Sharing out the kinetic energy in LiH₆⁸⁺ as a hexagonal pyramid

Nuclei 1–6 (charge 1) are at height z = 0, 1.2 from the z axis, at azimuths 0°, 60°, …, 300°; nucleus 7 (charge 3) is at (0,0,1.2). They are held fixed. An electron in ℝ³, at distances r₁, …, r₇ from them, has H = −½Δ − 1/r₁ − … − 1/r₆ − 3/r₇ in atomic units. How well do fragments of fewer than 7 nuclei bound its ground energy E from below?

Bounds are rounded outwards (lower ones down, upper ones up). Gaps, and the percentages of them closed, come from the printed bounds.

The point group C₆v makes the sites within {1–6} equivalent. The distances are
site | to 1 | to 2 | to 3 | to 4 | to 5 | to 6 | to 7
1 | 0 | 1.2 | 2.08 | 2.4 | 2.08 | 1.2 | 1.70
7 | 1.70 | 1.70 | 1.70 | 1.70 | 1.70 | 1.70 | 0

If H is an average of Hamiltonians with charges on fewer sites, E is at least the average of their ground energies, since H's ground state is a trial state for each of these fragments. If each fragment's weight is shared among its images under C₆v, it's enough to match the total charges 6 on {1–6} and 3 on {7}. Single atoms do best with charge 9 each and the weights 2/3 and 1/3, which gives E ≥ −40.5. For more sites, a search with linear programs picks weights, and charges in steps of 0.5. Beyond pairs it skips some sets of sites, favouring the most spread out. Pairs are certified in spheroidal coordinates, larger fragments by Birman–Schwinger.

With nearest-neighbour pairs:
−½Δ − 4.5/r₁ − 4.5/r₂ (sites 1.2 apart) ≥ −14.25, weight 1/3
−½Δ − 4.5/r₁ − 4.5/r₇ (sites 1.70 apart) ≥ −12.85, weight 2/3
The charges add up: (1/3)(9) + (2/3)(4.5) = 6 on {1–6}; (2/3)(4.5) = 3 on {7}. So E ≥ −(1/3)(14.25) − (2/3)(12.85) ≥ −13.32.

With all pairs:
−½Δ − 4.5/r₁ − 4.5/r₄ (sites 2.4 apart) ≥ −12.01, weight 1/3
−½Δ − 4.5/r₁ − 4.5/r₇ (sites 1.70 apart) ≥ −12.85, weight 2/3
The charges add up: (1/3)(9) + (2/3)(4.5) = 6 on {1–6}; (2/3)(4.5) = 3 on {7}. So E ≥ −(1/3)(12.01) − (2/3)(12.85) ≥ −12.57.

With triples:
−½Δ − 3/r₁ − 3/r₄ − 3/r₇ (sites 2.4, 1.70, 1.70 apart) ≥ −8.21, weight 1
Its images average to H, so E ≥ −8.21.

With quadruples:
−½Δ − 2/r₁ − 2/r₃ − 2/r₅ − 3/r₇ (sites 2.08, 2.08, 1.70, 2.08, 1.70, 1.70 apart) ≥ −8.13, weight 1
Its images average to H, so E ≥ −8.13.

All 7 nuclei together, with 17 Sturmian shells each, give −8.123 ≤ E ≤ −8.073 in 2.3 s. Gaps are measured from −8.073.
fragments | site sets tried | lower | gap/(−E) | previous gap closed | added time
atoms | 2 | −40.5 | 402% | – | –
nearest-neighbour pairs | 2 | −13.32 | 65% | 84% | 0.1 s
all pairs | 4 | −12.57 | 56% | 14% | 0.1 s
triples | 5 | −8.21 | 1.7% | 97% | 6.7 s
quadruples | 5 | −8.13 | 0.71% | 58% | 13 s
About 36% of the last gap is slack in the fragments' own floors, judging by uncertified energies.

By weight, the chosen pairs are 1.93 apart, against 1.77 over all 21 pairs. Searching again without one pair and its equivalents takes −12.57 to −19.26 for {1,7} and −12.67 for {1,4}. The pair bound lets each fragment choose its own state, with these uncertified moments:
state | ⟨−½Δ⟩ | ⟨1/r⟩ at 1–6 | ⟨1/r⟩ at 7
{1,4}, charges 4.5, 4.5 | 10.1 | 2.45 | –
{1,7}, charges 4.5, 4.5 | 9.78 | 2.51 | 2.51
all 7 | 4.3 | 0.614 | 2.90
On average they pay 9.89 of kinetic energy for 22.5 of attraction, where the real state pays 4.3 for 12.4.

The nuclei repel by at least 19.74, so the −13.32 from nearest-neighbour pairs, unlike the atoms' bound, puts this geometry above −4.5, the energy of Li²⁺ and 6 distant bare nuclei.